A strict-correlation bound on the ground state of two electrons hopping on 10 sites of a kagome lattice

A finite lattice model has two spin-polarized electrons, at most one per site. Along two unit vectors at 60°, the sites are A (4,0), B (1,1), C (3,1), D (0,2), E (1,2), F (2,2), G (3,2), H (1,3), J (0,4), K (1,4):

        A
   B   C
  D E F G
     H
    J K

The softened Coulomb pair energy 240/(r + 1) is rounded to w = 120, 88, 80, 66, 60, 54, 52, 48 at squared distances r² = 1, 3, 4, 7, 9, 12, 13, 16. An attraction −w to G (−170 on the site itself) gives the rounded site energies v = A −88, B −66, C −120, D −60, E −80, F −120, G −170, H −88, J −66, K −80. With n_i counting the particles on site i, the Hamiltonian is Ĥ = T + Σ v_i n_i + W, where W is the total repulsion and T hops with amplitude −t = −50 along the bonds AC, BD, BE, CF, CG, DE, EF, EH, FG, FH, HJ, HK, JK. E₀ is its lowest eigenvalue.

Bounds are rounded outwards (lower ones down, upper ones up). Gaps come from the printed numbers.

The pair energies are
   B   C   D   E   F   G   H   J   K
A 66 120  54  66  80  88  60  48  52
B     80 120 120  88  66  80  66  60
C         66  88 120 120  80  60  66
D            120  80  60  88  80  66
E                120  80 120  88  80
F                    120 120  80  88
G                         88  66  80
H                            120 120
J                                120

Upper bounds. Without hopping, a best configuration (list of occupied sites) is AG, with repulsion 88 and site energy −258, so E₀ ≤ −170. A trial vector from diagonalizing 45 states gives E₀ ≤ −377.05, with ⟨n⟩ = A 0.05, B 0.08, C 0.31, D 0.08, E 0.23, F 0.24, G 0.48, H 0.29, J 0.12, K 0.13 (rounding makes them total 2.01). Gaps are relative to the 207.05 that hopping gains.

Lower bounds. For any potential u, Ĥ = (T + Σ (v_i + u_i) n_i) + (W − Σ u_i n_i). The first part describes free fermions, and is at least the sum of its lowest filled levels, which are rounded down here. The second is classical, and is at least its minimum over the 45 configurations.
1. Take u = 0. The filled levels sum to −261.46 − 201.20 = −462.66. The classical minimum is 48, at AJ. So E₀ ≥ −414.66 (gap 18%).
2. Take u = −v, which leaves bare hopping. The filled levels sum to −151.06 − 94.40 = −245.46. The classical minimum is 88 − 258 = −170, at AG (tied with BG, CG, DG, EG, FG, GH, GJ and GK). So E₀ ≥ −415.46 (gap 19%).
3. Take the mean field of the trial occupations, Σ_{j≠i} w_ij ⟨n_j⟩, rounded and shifted: u = (10, 14, 20, 9, 30, 53, 0, 27, 11, 17). The filled levels sum to −239.34 − 183.57 = −422.91. The classical minimum is 80 − 64 = 16, at FJ. So E₀ ≥ −406.91 (gap 14%).
4. Maximize over u, which is Kohn–Sham theory with the strictly correlated functional, and round: u = (5, 6, 36, 0, 20, 58, 43, 27, 5, 13). The filled levels sum to −223.01 − 177.38 = −400.39. The classical minimum is 80 − 63 = 17, at AF (tied with BG, CH, CK, DG, EG, FJ and FK). So E₀ ≥ −383.39 (gap 3.1%).

Before u is rounded, mixtures of the free ground states and of the classical minima share one density, A 0.07, B 0.09, C 0.32, D 0.09, E 0.25, F 0.25, G 0.43, H 0.27, J 0.11, K 0.12 (uncertified). The determinant of the filled levels is itself a trial state, with energy at most −376.3. The gap of 6.34 has two sources: the trial vector lies 0.60 above step 4's sum of levels and 5.74 above its classical minimum. Eight of the vector's likeliest configurations are
configuration | repulsion W | Σu | W − Σu above its minimum | probability
GH | 88 | 70 | 1 | 0.135
EG | 80 | 63 | 0 | 0.115
CH | 80 | 63 | 0 | 0.093
CE | 88 | 56 | 15 | 0.068
GK | 80 | 56 | 7 | 0.054
GJ | 66 | 48 | 1 | 0.053
FG | 120 | 101 | 2 | 0.045
FH | 120 | 85 | 18 | 0.042

Changing the hopping, with u optimized anew and each gap relative to that hopping's gain:
t | E₀ ≥, with u = 0 | E₀ ≥, best u | E₀ ≤ | gap
2 | −244.2 | −175.943 | −175.865 | 1.3%
8 | −252.8 | −196.21 | −194.99 | 4.9%
20 | −283.3 | −243.52 | −240.57 | 4.2%
50 | −414.7 | −383.39 | −377.05 | 3.1%
80 | −558.5 | −528.35 | −521.31 | 2.0%
200 | −1144.2 | −1114.78 | −1107.35 | 0.79%